Consistent marginals for the spin-3/2 XYZ chain with a field along z

Each site n ∈ ℤ has a spin Sₙ of length 3/2 (ħ = 1), and

H = Σₙ [−SˣₙSˣₙ₊₁ − 0.5 SʸₙSʸₙ₊₁ − 1.5 SᶻₙSᶻₙ₊₁ − 2.25 Sᶻₙ].

Bound the ground-state energy per site, e, by requiring a cluster's density matrix to look translation invariant.

Gaps and percentages come from the printed, rounded numbers, unless stated otherwise.

On S₁…S₄, sharing each term equally among its copies gives

K = −(1/3) (Sˣ₁Sˣ₂ + Sˣ₂Sˣ₃ + Sˣ₃Sˣ₄) − (1/6) (Sʸ₁Sʸ₂ + Sʸ₂Sʸ₃ + Sʸ₃Sʸ₄) − (1/2) (Sᶻ₁Sᶻ₂ + Sᶻ₂Sᶻ₃ + Sᶻ₃Sᶻ₄) − (9/16) (Sᶻ₁ + Sᶻ₂ + Sᶻ₃ + Sᶻ₄),

whose translates add up to H. The sectors of K begin at −6.76670 for even parity of the number of steps down from all spins up and −5.700 for odd. So e ≥ −6.76670 (bounds are verified and rounded outwards). Averaged over translations, the true state has the same reduced density matrix (marginal) on S₁S₂S₃ and S₂S₃S₄, and minimizing ⟨K⟩ under that condition raises the bound to −6.76313. To see what matters, each row below requires one more operator to have the same mean on all its copies in the cluster. Each was picked for its gain and simplicity, from up to 13 tried at that step.

operator | copies' means in the previous optimal density matrix | e ≥ | part of the full gain so far | lost if only this row is dropped (from unrounded values)
SᶻₙSᶻₙ₊₁ | 2.242, 2.239, 2.242 | −6.76409 | 73% | 95%
(Sˣₙ)² | 0.798, 0.762, 0.762, 0.798 | −6.76321 | 98% | 21%
SˣₙSˣₙ₊₁ | 0.058, 0.050, 0.058 | −6.76314 | 99.7% | 2%

The multipliers of these conditions add terms that cancel between translates. Rounded, they give the certificate

K′ = −0.32 Sˣ₁Sˣ₂ − 0.36 Sˣ₂Sˣ₃ − 0.32 Sˣ₃Sˣ₄ − 0.16 Sʸ₁Sʸ₂ − 0.18 Sʸ₂Sʸ₃ − 0.16 Sʸ₃Sʸ₄ + 0.3 Sᶻ₁Sᶻ₂ − 2.1 Sᶻ₂Sᶻ₃ + 0.3 Sᶻ₃Sᶻ₄ − 0.56 Sᶻ₁ − 0.565 Sᶻ₂ − 0.565 Sᶻ₃ − 0.56 Sᶻ₄ + 0.02 (Sˣ₁)² − 0.02 (Sˣ₂)² − 0.02 (Sˣ₃)² + 0.02 (Sˣ₄)².

The sectors of K′ begin at −6.76332 for even parity and −6.683 for odd. So e ≥ −6.76332. The last row's −6.76314 uses the multipliers before rounding, and the full −6.76313 uses all the conditions, in separate certificates.

Matrix-product states of bond dimension χ give e ≤ −6.76265 (χ = 2) and −6.76267 (χ = 4 to 32). The best product state found has −6.75000, so the correlation energy is about 0.01267. The table's three lower bounds impose no condition, equal means for the terms of H, and equal marginals. The gap from the third to −6.76267 is given relative to the correlation energy.

cluster | states | no condition | terms of H | marginals | gap | time
S₁S₂ | 16 | −6.780 | −6.780 | −6.780 | 137% | 0.3 s
S₁…S₄ | 256 | −6.76670 | −6.76313 | −6.76313 | 3.6% | 0.6 s

Hence −6.76313 ≤ e ≤ −6.76267. The lower bound comes from the marginals on S₁…S₄, by a separate certificate that is not printed. On S₁…S₄, operators outside H add nothing to the digits of −6.76313.

uncertified mean | optimum on 4 spins | trial state
SˣₙSˣₙ₊₁ | 0.055 | 0.052
SʸₙSʸₙ₊₁ | −0.051 | −0.049
SᶻₙSᶻₙ₊₁ | 2.243 | 2.244
Sᶻₙ | 1.497 | 1.498
(Sˣₙ)² | 0.764 | 0.764

The optimum has entropy under 0.01 bits on S₁…S₄ but 0.03 on S₁S₂S₃, a drop that no translation-invariant state can have.

With coefficient g on O = Sᶻₙ, equal marginals within S₁S₂ and freshly optimized trial states with χ ≤ 16 give:

g | e ≥ | e ≤ | product state | gap | ⟨O⟩ at the optimum | in the trial state
−0.5625 | −4.268 | −4.237 | −4.219 | 172% | 1.480 | 1.494
−1.125 | −5.103 | −5.078 | −5.062 | 156% | 1.487 | 1.496
−2.25 | −6.780 | −6.76267 | −6.75000 | 137% | 1.493 | 1.498
−3.375 | −8.462 | −8.447 | −8.438 | 167% | 1.496 | 1.498
−4.5 | −10.1448 | −10.1338 | −10.1250 | 125% | 1.497 | 1.499